A sum of squares for an Anderson impurity model on a graph of five sites and five bonds

The operator cᵢσ removes an electron of spin σ, with nᵢσ = c†ᵢσcᵢσ and nᵢ = nᵢ↑ + nᵢ↓. Summing over both spins, over all sites and over the bonds 1–2, 1–3, 2–3, 3–4, 4–5, H = −Σ t(c†ᵢσcⱼσ + h.c.) + Σ U nᵢ↑nᵢ↓ + Σ ε nᵢ. There are N particles. Enclose the lowest eigenvalue E₀ for
  (a) t = 1 on 1–2, 3–4 and 2 elsewhere; U = 4 on site 3 and 0 elsewhere; ε = −2 on site 3 and 0 elsewhere; N = 4
  (b) t = 2; U = 4 on site 3 and 0 elsewhere; ε = −1 on site 3 and 0 elsewhere; N = 2

Bounds are rounded outwards (lower ones down, upper ones up). Unless stated otherwise, percentages come from the rounded numbers as printed.

(a) The aim is to write the energy as a constant plus squares A†A, whose means cannot be negative. H is unchanged by complex conjugation, ↑ ↔ ↓ and the site permutation (1 2). Average the ground state over the group that these generate, and write ≃ between operators that then have equal means. Then H ≃ −4n₃↑ − 4c†₁↑c₂↑ − 16c†₁↑c₃↑ − 4c†₃↑c₄↑ − 8c†₄↑c₅↑ + 4n₃↑n₃↓. Take
  A₁ = 4c₂↑ − 3c₃↑ + c₄↑ − n₃↓c₃↑
    A₁†A₁ = 16n₂↑ + 9n₃↑ + n₄↑ + 7n₃↑n₃↓ − (12c†₂↑c₃↑ − 4c†₂↑c₄↑ + 3c†₃↑c₄↑ + 4n₃↓c†₂↑c₃↑ + n₃↓c†₃↑c₄↑ + h.c.) ≃ 16n₁↑ + 9n₃↑ + n₄↑ − 24c†₁↑c₃↑ + 8c†₁↑c₄↑ − 6c†₃↑c₄↑ + 7n₃↑n₃↓ − 8n₃↑c†₁↓c₃↓ − 2n₃↑c†₃↓c₄↓
  A₂ = 2c†₁↑ + 2c†₂↑ + 3c†₃↑ + c†₄↑ − n₃↓c†₃↑
    A₂†A₂ = 18 − 4n₁↑ − 4n₂↑ − 9n₃↑ − 5n₃↓ − n₄↑ + 5n₃↑n₃↓ − (4c†₁↑c₂↑ + 6c†₁↑c₃↑ + 2c†₁↑c₄↑ + 6c†₂↑c₃↑ + 2c†₂↑c₄↑ + 3c†₃↑c₄↑ − 2n₃↓c†₁↑c₃↑ − 2n₃↓c†₂↑c₃↑ − n₃↓c†₃↑c₄↑ + h.c.) ≃ 18 − 8n₁↑ − 14n₃↑ − n₄↑ − 8c†₁↑c₂↑ − 24c†₁↑c₃↑ − 8c†₁↑c₄↑ − 6c†₃↑c₄↑ + 5n₃↑n₃↓ + 8n₃↑c†₁↓c₃↓ + 2n₃↑c†₃↓c₄↓
  A₃ = n₂↓ − c†₂↓c₁↓ (a G condition, as squares of one-body operators are called)
    A₃†A₃ = n₁↓ + n₂↓ − n₁↓n₂↓ − (c†₁↓c₂↓ + h.c.) ≃ 2n₁↑ − 2c†₁↑c₂↑ − n₁↑n₂↑
  A₄ = n₅↑ − c†₅↑c₄↑ (a G condition)
    A₄†A₄ = n₄↑ + n₅↑ − n₄↑n₅↑ − (c†₄↑c₅↑ + h.c.) ≃ n₄↑ + n₅↑ − 2c†₄↑c₅↑ − n₄↑n₅↑
  A₅ = 1 − n₄↑ − n₅↑ (a G condition)
    A₅² = 1 − n₄↑ − n₅↑ + 2n₄↑n₅↑
  (Σn − 4) ≃ −4 + 4n₁↑ + 2n₃↑ + 2n₄↑ + 2n₅↑, whose mean is 0
Let W = A₁†A₁ + A₂†A₂ + 2A₃†A₃ + 12A₄†A₄ + 6A₅² − 3(Σn − 4), and compare it with the energy term by term:
operator | coefficient in W | in 3H
c†₁↑c₂↑ | −8 + 2·(−2) = −12 | −12
c†₁↑c₃↑ | −24 − 24 = −48 | −48
c†₃↑c₄↑ | −6 − 6 = −12 | −12
c†₄↑c₅↑ | 12·(−2) = −24 | −24
n₃↑n₃↓ | 7 + 5 = 12 | 12
n₃↑ | 9 − 14 − 3·2 = −11 | −12
n₁↑ | 16 − 8 + 2·2 − 3·4 = 0 | 0
c†₁↑c₄↑ | 8 − 8 = 0 | 0
n₃↑c†₁↓c₃↓ | −8 + 8 = 0 | 0
n₄↑ | 1 − 1 + 12 + 6·(−1) − 3·2 = 0 | 0
n₃↑c†₃↓c₄↓ | −2 + 2 = 0 | 0
n₁↑n₂↑ | 2·(−1) = −2 | 0
n₅↑ | 12 + 6·(−1) − 3·2 = 0 | 0
n₄↑n₅↑ | 12·(−1) + 6·2 = 0 | 0
1 | 18 + 6 − 3·(−4) = 36 | 0
So 3H ≃ W − 36 − n₃↑ + 2n₁↑n₂↑. As ⟨W⟩ ≥ 0 and products of n's have means in [0, 1] and the other terms in [−½, ½], E₀ ≥ (−36 − 1)/3 = −37/3 ≥ −12.3334.

For an upper bound, take the product (unnormalized; a ket lists its sites' occupations 0, ↑, ↓ or 2, and its own creation operators stand in the order of those sites, ↑ before ↓):
  2|200⟩ + 2|↑↓0⟩ + 3|↑0↓⟩ − 2|↓↑0⟩ − 3|↓0↑⟩ + 2|020⟩ + 3|0↑↓⟩ − 3|0↓↑⟩ + 3|002⟩ on sites 1, 2 and 3, with ⟨c†₁↑c₂↑⟩ = ⟨c†₁↓c₂↓⟩ = 17/61, ⟨c†₁↑c₃↑⟩ = ⟨c†₁↓c₃↓⟩ = ⟨c†₂↑c₃↑⟩ = ⟨c†₂↓c₃↓⟩ = 21/61, ⟨n₃↑n₃↓⟩ = 9/61, ⟨n₃↑⟩ = ⟨n₃↓⟩ = 27/61
  |20⟩ + |↑↓⟩ − |↓↑⟩ + |02⟩ on sites 4 and 5, with ⟨c†₄↑c₅↑⟩ = ⟨c†₄↓c₅↓⟩ = 1/2
The blocks are created one after another. Between two of them, hopping has mean 0, and densities are independent. This gives −4·(17/61) − 16·(21/61) − 8·(1/2) = −648/61 from the hopping, 4·(9/61) = 36/61 from the interaction and −4·(27/61) = −108/61 from the site terms. So ⟨H⟩ = −720/61 ≤ −11.8032.

Hence −12.3334 ≤ E₀ ≤ −11.8032, a gap of 5.0% of the energy that the trial state gains by hopping (10.623). Numerically (uncertified) E₀ ≈ −12.0133, so the lower bound has 60% of the slack. Of the unrounded lower bound's slack in the ground state, in shares rounded to add up, the squares in turn hold 3%, 16%, 0%, 9%, 14%, and the leftover terms 58%.

(b) Average as before. Then H ≃ −2n₃↑ − 8c†₁↑c₂↑ − 16c†₁↑c₃↑ − 8c†₃↑c₄↑ − 8c†₄↑c₅↑ + 4n₃↑n₃↓. Take
  A₁ = 5n₁↑ − 5n₂↑ + 8n₅↓ − 4c†₁↑c₂↑ + 4c†₂↑c₁↑ − 5c†₅↓c₄↓ (a G condition)
    A₁†A₁ = 41n₁↑ + 41n₂↑ + 25n₄↓ + 64n₅↓ − 82n₁↑n₂↑ + 80n₁↑n₅↓ − 80n₂↑n₅↓ − 25n₄↓n₅↓ − (40c†₁↑c₂↑ + 40c†₄↓c₅↓ + 25n₁↑c†₄↓c₅↓ − 25n₂↑c†₄↓c₅↓ − 20c†₁↑c†₄↓c₅↓c₂↑ + 20c†₁↑c†₅↓c₄↓c₂↑ + h.c.) ≃ 82n₁↑ + 25n₄↑ + 64n₅↑ − 80c†₁↑c₂↑ − 80c†₄↑c₅↑ − 82n₁↑n₂↑ − 25n₄↑n₅↑
  A₂ = 3 + 2n₁↓ − 2n₂↓ − n₃↑ − 6n₃↓ − 2n₄↓ − 4c†₁↓c₃↓ + 4c†₃↓c₁↓ (a G condition)
    A₂†A₂ = 9 + 32n₁↓ − 8n₂↓ − 5n₃↑ + 16n₃↓ − 8n₄↓ − 8n₁↓n₂↓ − 4n₁↓n₃↑ − 56n₁↓n₃↓ − 8n₁↓n₄↓ + 4n₂↓n₃↑ + 24n₂↓n₃↓ + 8n₂↓n₄↓ + 12n₃↑n₃↓ + 4n₃↑n₄↓ + 24n₃↓n₄↓ − (32c†₁↓c₃↓ + h.c.) ≃ 9 + 24n₁↑ + 11n₃↑ − 8n₄↑ − 64c†₁↑c₃↑ − 8n₁↑n₂↑ − 32n₁↑n₃↑ + 12n₃↑n₃↓ + 24n₃↑n₄↑ + 4n₃↑n₄↓
  A₃ = 2n₃↑ + n₃↓ − 8n₄↑ − 4c†₃↑c₄↑ + 5c†₄↑c₃↑ (a G condition)
    A₃†A₃ = 29n₃↑ + n₃↓ + 80n₄↑ + 4n₃↑n₃↓ − 73n₃↑n₄↑ − 16n₃↓n₄↑ − (48c†₃↑c₄↑ − n₃↓c†₃↑c₄↑ + h.c.) ≃ 30n₃↑ + 80n₄↑ − 96c†₃↑c₄↑ + 4n₃↑n₃↓ − 73n₃↑n₄↑ − 16n₃↑n₄↓ + 2n₃↑c†₃↓c₄↓
  (Σn − 2) ≃ −2 + 4n₁↑ + 2n₃↑ + 2n₄↑ + 2n₅↑, whose mean is 0
Let W = 6A₁†A₁ + 15A₂†A₂ + 5A₃†A₃ − 215(Σn − 2):
operator | in W | in 60H
c†₁↑c₂↑ | 6·(−80) = −480 | −480
c†₁↑c₃↑ | 15·(−64) = −960 | −960
c†₃↑c₄↑ | 5·(−96) = −480 | −480
c†₄↑c₅↑ | 6·(−80) = −480 | −480
n₃↑n₃↓ | 15·12 + 5·4 = 200 | 240
n₃↑ | 15·11 + 5·30 − 215·2 = −115 | −120
n₁↑ | 6·82 + 15·24 − 215·4 = −8 | 0
n₁↑n₂↑ | 6·(−82) + 15·(−8) = −612 | 0
n₅↑ | 6·64 − 215·2 = −46 | 0
n₄↑ | 6·25 + 15·(−8) + 5·80 − 215·2 = 0 | 0
n₄↑n₅↑ | 6·(−25) = −150 | 0
n₁↑n₃↑ | 15·(−32) = −480 | 0
n₃↑n₄↓ | 15·4 + 5·(−16) = −20 | 0
n₃↑n₄↑ | 15·24 + 5·(−73) = −5 | 0
n₃↑c†₃↓c₄↓ | 5·2 = 10 | 0
1 | 15·9 − 215·(−2) = 565 | 0
So 60H ≃ W − 565 + 8n₁↑ − 5n₃↑ + 46n₅↑ + 612n₁↑n₂↑ + 480n₁↑n₃↑ + 40n₃↑n₃↓ + 5n₃↑n₄↑ + 20n₃↑n₄↓ + 150n₄↑n₅↑ − 10n₃↑c†₃↓c₄↓. Thus E₀ ≥ (−565 − 5 − 5)/60 = −115/12 ≥ −9.5834.

For an upper bound, fill the orbital (3, 3, 3, 2, 1) with both spins. Then γᵢⱼ = ⟨c†ᵢcⱼ⟩ for one spin is the sum of vᵢvⱼ/|v|² over the orbitals v, so γ₁₁ = γ₂₂ = γ₃₃ = γ₁₂ = γ₁₃ = γ₂₃ = 9/32, γ₄₄ = 1/8, γ₅₅ = 1/32, γ₃₄ = 3/16, γ₄₅ = 1/16. By Wick's theorem, ⟨nᵢnⱼ⟩ = γᵢᵢγⱼⱼ − γᵢⱼ², without the last term for opposite spins, so ⟨n₃↑n₃↓⟩ = 81/1024. This gives −24·(9/32) − 8·(3/16) − 8·(1/16) = −35/4 from the hopping, 4·(81/1024) = 81/256 from the interaction and −2·(9/32) = −9/16 from the site terms. So ⟨H⟩ = −2303/256 ≤ −8.9960.

Hence −9.5834 ≤ E₀ ≤ −8.9960, a gap of 6.7% of the energy that the trial state gains by hopping (8.75). Numerically E₀ ≈ −9.1223, so the lower bound has 78% of the slack. The squares hold 15%, 23%, 6%, and the leftover terms 56%.